The saturation field of the spin-½ Heisenberg ladder with unequal legs, and with four-spin exchange

Each cell n ∈ ℤ has spins aₙ and bₙ of length ½ (ħ = 1), and

H = H₀ − h Sᶻ_total, with H₀ = Σₙ [aₙ·aₙ₊₁ + 0.25 bₙ·bₙ₊₁ + 0.75 aₙ·bₙ − 2 (aₙ·aₙ₊₁)(bₙ·bₙ₊₁)].

Bracket h_sat, the least h at which the polarized state is a ground state.

Bounds and percentage ranges are rounded outwards (lower ends down, upper ends up), but values after ≈ are rounded to the nearest. Excesses come from the printed numbers.

The polarized state has ⟨H₀⟩ = 1/4 + 0.25 × 1/4 + 0.75 × 1/4 − 2 × 1/16 = 0.375 per cell. A magnon (one spin lowered by a step) of momentum k costs an eigenvalue of h + T, where the Hermitian matrix T has

T_aa = −0.875 + 0.5 cos k, T_bb = −0.125 − 0.25 cos k, T_ab = 0.375.

With u = cos k, det(h + T) = h² + 0.25uh − h − 0.125u² + (5/32)u − 1/32. This is h(h − 0.75) at k = 0 and h² − 1.25h − 0.3125 at k = π. Over all k, the largest root in h occurs at k = π. Below it a magnon lowers the energy, so h_sat ≥ h₁ = (5 + 3√5)/8 ≈ 1.46353.

N magnons that change H₀ by E prove h_sat ≥ −E/N. On Bloch sums of the magnon pairs a₁b₁, a₁a₂, a₁b₂ and b₁a₂ with momentum 0, H₀ changes by [[−2.25, 0, 1.125, 1.125], [0, −1.25, 0.375, 0.375], [1.125, 0.375, −1.5, −0.5], [1.125, 0.375, −0.5, −1.5]], with lowest level at most −3.7732, so h_sat ≥ 1.8866, above h₁. Each row below limits the span from the first magnon to the last, in sites ordered a₁, b₁, a₂, …, which cramps the larger N.

N | greatest span | states | momentum | mean span | h_sat ≥ | above h₁?
2 | 48 | 96 | 0 | 1.5 | 1.91030 | yes
3 | 24 | 552 | π | 11.1 | 1.75201 | yes
4 | 16 | 1120 | 0 | 9.8 | 1.86776 | yes
5 | 12 | 990 | π | 9.1 | 1.71267 | yes
6 | 12 | 1584 | 0 | 10.1 | 1.67796 | yes

The two magnons favour a₁b₁ (49%), a₁b₂ (24%) and b₁a₂ (24%), with the rest spread over other configurations.

From above, H is the sum of the translates of

K = a₁·a₂ + (1/4) b₁·b₂ + (3/8) (a₁·b₁ + a₂·b₂) − 2 (a₁·a₂)(b₁·b₂) − h[(1/2) (aᶻ₁ + aᶻ₂ + bᶻ₁ + bᶻ₂)],

whose polarized state lies below all its states with 1, 2, 3 and 4 magnons beyond h ≈ 1.464, 2.4922, 0.488 and 0.000, so h_sat ≤ 2.493. Longer runs of sites, and added terms that cancel between translates, give these upper bounds:

best cluster tried of each length | equal shares | best terms added | excess over 1.91030 | time
a₁…b₂ | 2.493 | 2.493 | 31% | 0.05 s
a₁…a₃ | 2.604 | 2.006 | 5.0% | 0.07 s
a₁…b₃ | 2.347 | 1.942 | 1.7% | 0.09 s
a₁…a₄ | 2.377 | 1.9178 | 0.39% | 0.2 s
a₁…b₄ | 2.263 | 1.9137 | 0.18% | 0.4 s
a₁…a₅ | 2.276 | 1.91099 | 0.036% | 2 s

So 1.91030 ≤ h_sat ≤ 1.91099, which exceeds h₁ by 30.5 to 30.6%. The lower bound comes from the row with N = 2 and greatest span 48, and the upper from the row a₁…a₅, by separate certificates that are not printed.

With coupling g on (aₙ·aₙ₊₁)(bₙ·bₙ₊₁), and 2, 3 and 4 magnons kept within spans of only 32, 16 and 10 sites, which can understate or hide their binding:

g | h₁ | reached at | from 2 to 4 magnons | best upper bound on a₁…b₄
−0.5 | (11 + 3√5)/8 ≈ 2.2135 | k = π | not needed | 2.2136
−1 | (9 + 3√5)/8 ≈ 1.9635 | k = π | not needed | 1.9636
−3 | (1 + 3√5)/8 ≈ 0.9635 | k = π | 2.2098 (N = 2) | 2.2111
−4 | 0.75 | k = 0 | 2.5318 (N = 2) | 2.5376
−6 | 0.75 | k = 0 | 3.1995 (N = 2) | 3.2176